First stop band for sound in a laminate of six layers

Longitudinal waves cross an infinite laminate of period 1, obeying −(p u′)′ = λ w u with λ = (2πν)². Its layers have thicknesses d = 0.05, 0.15, 0.05, 0.3, 0.2 and 0.25, moduli p = 1, 5, 5, 10, 2 and 1, and densities w = 1, 2, 5, 2, 8 and 1.5. Bound the frequencies ν₁ and ν₂ at the edges of the first gap.

Bounds are rounded outwards (lower ones down, upper ones up). Percentages come from the printed numbers, and those after “at least” are rounded down.

The edges are the two lowest antiperiodic eigenvalues λⱼ = 1/xⱼ, and by Hadamard's theorem the period's transfer matrix has (2 + tr T)/4 = Π(1 − λxⱼ). A layer with r = d/p, m = wd and φ² = λrm multiplies (u, pu′) by [[cos φ, r sin φ/φ], [−λm sin φ/φ, cos φ]]. The running product T is a power series with exact rational coefficients, shown here cut short and rounded:

through layer | r | m | T₁₁ | T₁₂ | T₂₁ | T₂₂
1 | 0.05 | 0.05 | 1 − 0.00125λ + 2.6042×10⁻⁷λ² | 0.05 − 2.0833×10⁻⁵λ | −0.05λ + 2.0833×10⁻⁵λ² | 1 − 0.00125λ + 2.6042×10⁻⁷λ²
2 | 0.03 | 0.3 | 1 − 0.00725λ + 1.2135×10⁻⁵λ² | 0.08 − 0.00032833λ | −0.35λ + 0.0010708λ² | 1 − 0.02075λ + 3.8010×10⁻⁵λ²
3 | 0.01 | 0.25 | 1 − 0.012λ + 3.3625×10⁻⁵λ² | 0.09 − 0.00064λ | −0.6λ + 0.003425λ² | 1 − 0.042λ + 0.00015463λ²
4 | 0.03 | 0.6 | 1 − 0.039λ + 0.00031188λ² | 0.12 − 0.0028λ | −1.2λ + 0.017825λ² | 1 − 0.105λ + 0.0010921λ²
5 | 0.1 | 1.6 | 1 − 0.239λ + 0.0094810λ² | 0.22 − 0.025567λ | −2.8λ + 0.21889λ² | 1 − 0.377λ + 0.020159λ²
6 | 0.25 | 0.375 | 1 − 0.985875λ + 0.086711λ² | 0.47 − 0.13404λ | −3.175λ + 0.44563λ² | 1 − 0.506375λ + 0.049073λ²

The full, unrounded product has
(2 + tr T)/4 ≈ 1 − 0.3730625 λ + 0.03394606 λ² − 0.001212034 λ³ + 2.316328×10⁻⁵ λ⁴ − 2.756489×10⁻⁷ λ⁵ + …

The xⱼ are the Green's operator's eigenvalues, all positive, and Newton's identities give its traces sₙ = Σ xⱼⁿ:
s₁ = Σr Σm/4 = 0.47×3.175/4 = 0.3730625
s₂ ≈ 0.3730625 s₁ − 0.03394606 × 2 ≈ 0.07128351
s₃ ≈ 0.3730625 s₂ − 0.03394606 s₁ + 0.001212034 × 3 ≈ 0.01756530
s₄ ≈ 0.3730625 s₃ − 0.03394606 s₂ + 0.001212034 s₁ − 2.316328×10⁻⁵ × 4 ≈ 0.004492672
s₅ ≈ 0.3730625 s₄ − 0.03394606 s₃ + 0.001212034 s₂ − 2.316328×10⁻⁵ s₁ + 2.756489×10⁻⁷ × 5 ≈ 0.001158910

Since x₁ ≤ s₁, ν₁ ≥ 0.260 (Lyapunov, Krein). The ratio sₙ/sₙ₋₁ bounds x₁ from below, being a weighted mean of the xⱼ. Likewise the roots of (s₃ − xs₂)(s₅ − xs₄) = (s₄ − xs₃)² are Ritz values, and bound x₁ and x₂ from below. From these s₂ to s₅, x² − 0.315532x + 0.0147264 ≈ 0, so x₁ ≥ 0.25858 and x₂ ≥ 0.0569. Each leaves less of s₅ for the other: x₁⁵ + x₂⁵ ≤ s₅, with x₂ ≤ x₁, gives x₁ ≤ 0.25869 and x₂ ≤ 0.0779. The exact traces confirm all four. Without rounding, in terms of ν = 1/(2π√x), and ending at other traces, against a true gap of about 0.31893 (uncertified, from the roots of 2 + tr T):

last trace | ν₁ | ν₂ | share of the gap proved
1 | ≥ 0.260 | ≥ 0.368 | none
2 | [0.308, 0.365] | ≥ 0.368 | 0.941%
3 | [0.3121, 0.3207] | ≥ 0.429 | 34.0%
4 | [0.3128, 0.3139] | [0.490, 0.905] | 55.2%
5 | [0.312923, 0.312984] | [0.571, 0.667] | 80.9%
6 | [0.3129340, 0.3129370] | [0.614, 0.638] | 94.4%
7 | [0.3129346, 0.3129349] | [0.6280, 0.6331] | 98.8%
8 | [0.3129346, 0.3129348] | [0.63109, 0.63209] | 99.8%
9 | [0.3129346, 0.3129347] | [0.63171, 0.63191] | 99.95%

Nine traces take 21 ms and forbid 0.3129347 < ν < 0.63171, a band 67% as wide as its central frequency. By their upper bounds, the two edges supply at least 69% and 17% of s₁, and 98% and 1.4% of s₃. The travel time is Σ√(rm) ≈ 0.0500 + 0.0949 + 0.0500 + 0.134 + 0.400 + 0.306, so Bragg's condition gives ν ≈ 0.483, inside the gap.